Ising model on the centred rectangular lattice, with J₁, J₂, J₃ and J₅

The infinite centred rectangular lattice consists of the integer points (x, y) with x + y even, with metric R² = x² + 2y². Each site has a spin σ = ±1, and H = Σ J σᵢσⱼ, counting each pair once, with couplings labelled by symmetry class.

class | R² | example | pairs per site
1 | 3 | (0,0) to (1,1) | 2
2 | 4 | (0,0) to (2,0) | 1
3 | 8 | (0,0) to (0,2) | 1
5 | 12 | (0,0) to (2,2) | 2

Bound the ground-state energy per site, E₀, for (J₁, J₂, J₃, J₅) = (3, 1, 1, 1), (−4, 2, 2, 1), (3, −1, 2, 1) and (−3, 1, 1, −1).

With spatial averages C = ⟨σᵢσⱼ⟩, the energy per site is E = 2J₁C₁ + J₂C₂ + J₃C₃ + 2J₅C₅. An inequality that holds in every state of a small cluster can be averaged over all the cluster's symmetry images. That makes it a linear constraint on these moments in any configuration, periodic or not. Below, a, b, c, … are the values on a cluster's sites, in order, and brackets give the classes of their pairs. Each step adds a constraint that the last optimum violates, and minimizes E again. The steps were picked from a wider search, with the final certificate known.

For (3, 1, 1, 1), E = 6C₁ + C₂ + C₃ + 2C₅. Term by term, E ≥ −10 at the moments (C₁, C₂, C₃, C₅) = (−1, −1, −1, −1).
On the straight row a (0,0), b (1,1), c (2,2) [ab, bc in class 1; ac in 5], ⟨(a+b+c)²⟩ = 3 + 4C₁ + 2C₅ ≥ 1, as the sum is odd, so L₁ = 1 + 2C₁ + C₅ ≥ 0. It was −2 at the last optimum; now linear programming gives E ≥ −6 at (−1, −1, −1, 1).
On the triangle a (0,0), b (1,1), c (0,2) [ab, bc in 1; ac in 3], (a+b+c)² ≥ 1 gives L₂ = 1 + 2C₁ + C₃ ≥ 0. It was −2; now E ≥ −4 at (−1, −1, 1, 1).
On (0,0), (2,0), (1,1) [ac, bc in 1; ab in 2], (a+b+c)² ≥ 1 gives L₃ = 1 + 2C₁ + C₂ ≥ 0. It was −2, but (0, −1, −1, −1) still reaches −4.
On (0,0), (2,0), (0,2) [ab in 2; ac in 3; bc in 5], (a+b+c)² ≥ 1 gives L₄ = 1 + C₂ + C₃ + C₅ ≥ 0. It was −2; now E ≥ −10/3 at (−1/3, −1/3, −1/3, −1/3).
On a (0,0), b (2,0), c (1,1), d (0,2), e (2,2) [ac, bc, cd, ce in 1; ab, de in 2; ad, be in 3; ae, bd in 5], ⟨(a+b+c+d+e)²⟩ = 5 + 8C₁ + 4C₂ + 4C₃ + 4C₅ ≥ 1, so L₅ = 1 + 2C₁ + C₂ + C₃ + C₅ ≥ 0. It was −2/3; now E ≥ −3 at (−1/2, 0, 0, 0).
The certificate is E + 3 = (3/2)L₁ + (1/2)L₂ + (1/2)L₃ + (1/2)L₅, in which no term is negative. From above, a search of periodic cells suggests σ = −1 only where 3x − y ≡ 0, 2 mod 8 (4-site cell). Per cell 6 of 8, 2 of 4, 2 of 4 and 4 of 8 pairs are antiparallel, which matches the optimum, so E₀ = −3.
Relative to the ordering energy (a uniformly random configuration’s energy minus this one’s), 3, the gap went 233%, 100%, 33%, 33%, 11%, 0, and dropping one constraint reopens it to 100% (L₁), 33% (L₂), 33% (L₃) or 11% (L₅). For general couplings the multipliers are (J₁ − J₂ − J₃ + 2J₅)/2 on L₁, (J₁ − J₂ + J₃ − 2J₅)/2 on L₂, (J₁ + J₂ − J₃ − 2J₅)/2 on L₃ and (J₂ + J₃ + 2J₅ − J₁)/2 on L₅. Varying J₂ alone, the proof holds for 0 ≤ J₂ ≤ 2. Below 0 the structure is beaten by σ = −1 only where y ≡ 0, 1 mod 4 (4-site cell), with moments (0, 1, −1, −1). Above 2 it is beaten by σ = −1 only where x ≡ 0, 1 mod 4 (4-site cell), with moments (0, −1, 1, −1).

For (−4, 2, 2, 1), E = −8C₁ + 2C₂ + 2C₃ + 2C₅. With L₁ to L₅, E ≥ −10 at (1, −1, −1, 1).
On the sites of L₂, (a−b+c)² ≥ 1 gives L₆ = 1 − 2C₁ + C₃ ≥ 0. It was −2, but (1, −1, 1, −1) still reaches −10.
On the sites of L₁, (a−b+c)² ≥ 1 gives L₇ = 1 − 2C₁ + C₅ ≥ 0. It was −2; now E ≥ −6 at (1, −1, 1, 1).
On the sites of L₃, (a+b−c)² ≥ 1 gives L₈ = 1 − 2C₁ + C₂ ≥ 0. It was −2; now E ≥ −14/3 at (1/3, −1/3, −1/3, −1/3).
On the sites of L₅, ⟨(a+b−c+d+e)²⟩ = 5 − 8C₁ + 4C₂ + 4C₃ + 4C₅ ≥ 1, so L₉ = 1 − 2C₁ + C₂ + C₃ + C₅ ≥ 0. It was −2/3; now E ≥ −4 at (1/2, 0, 0, 0).
The certificate is E + 4 = L₆ + L₇ + L₈ + L₉. Take σ = −1 only where x − y ≡ 0, 2 mod 8 (4-site cell). Per cell 2 of 8, 2 of 4, 2 of 4 and 4 of 8 pairs are antiparallel, which matches the optimum, so E₀ = −4.
Relative to the ordering energy, 4, the gap went 150%, 150%, 50%, 17%, 0, and dropping one constraint reopens it to 50% (L₆), 50% (L₇), 50% (L₈) or 17% (L₉). As C₁ = 1/2 − (1/4)L₆ − (1/4)L₇ − (1/4)L₈ + (1/4)L₉, any configuration within ε of E₀ has 1/2 − (1/4)ε ≤ C₁ ≤ 1/2 + (1/4)ε.

For (3, −1, 2, 1), E = 6C₁ − C₂ + 2C₃ + 2C₅. With L₁ to L₉, E ≥ −5 at (0, 1, −1, −1).
The certificate is E + 5 = 2L₁ + L₂ + (1 − C₂) + (1 + C₃). Take σ = −1 only where y ≡ 0, 1 mod 4 (4-site cell). Per cell 4 of 8, 0 of 4, 4 of 4 and 8 of 8 pairs are antiparallel, which matches the optimum, so E₀ = −5.
Relative to the ordering energy, 5, dropping one constraint reopens the gap to 40% (L₁) or 40% (L₂). For general couplings the multipliers are 2J₅ on L₁, J₁ − 2J₅ on L₂, −J₂ on (1 − C₂) and J₃ + 2J₅ − J₁ on (1 + C₃). Varying J₃ alone, the proof holds for J₃ ≥ 1. Below 1 the structure is beaten by σ = −1 only where x ≡ 0 mod 2 (2-site cell), with moments (−1, 1, 1, 1).

For (−3, 1, 1, −1), E = −6C₁ + C₂ + C₃ − 2C₅. With L₁ to L₉, E ≥ −6 at (1, 1, 1, 1).
The certificate is E + 6 = L₆ + L₈ + 2(1 − C₁) + 2(1 − C₅). Take σ = +1 everywhere. Per cell 0 of 2, 0 of 1, 0 of 1 and 0 of 2 pairs are antiparallel, which matches the optimum, so E₀ = −6.
Relative to the ordering energy, 6, dropping one constraint reopens the gap to 33% (L₆) or 33% (L₈). For general couplings the multipliers are J₃ on L₆, J₂ on L₈, −2J₁ − 2J₂ − 2J₃ on (1 − C₁) and −2J₅ on (1 − C₅). Varying J₃ alone, the proof holds for 0 ≤ J₃ ≤ 2. Above 2 the structure is beaten by σ = −1 only where x − y ≡ 0 mod 4 (2-site cell), with moments (0, −1, −1, 1).

The searches whose results were kept took 0.5 s.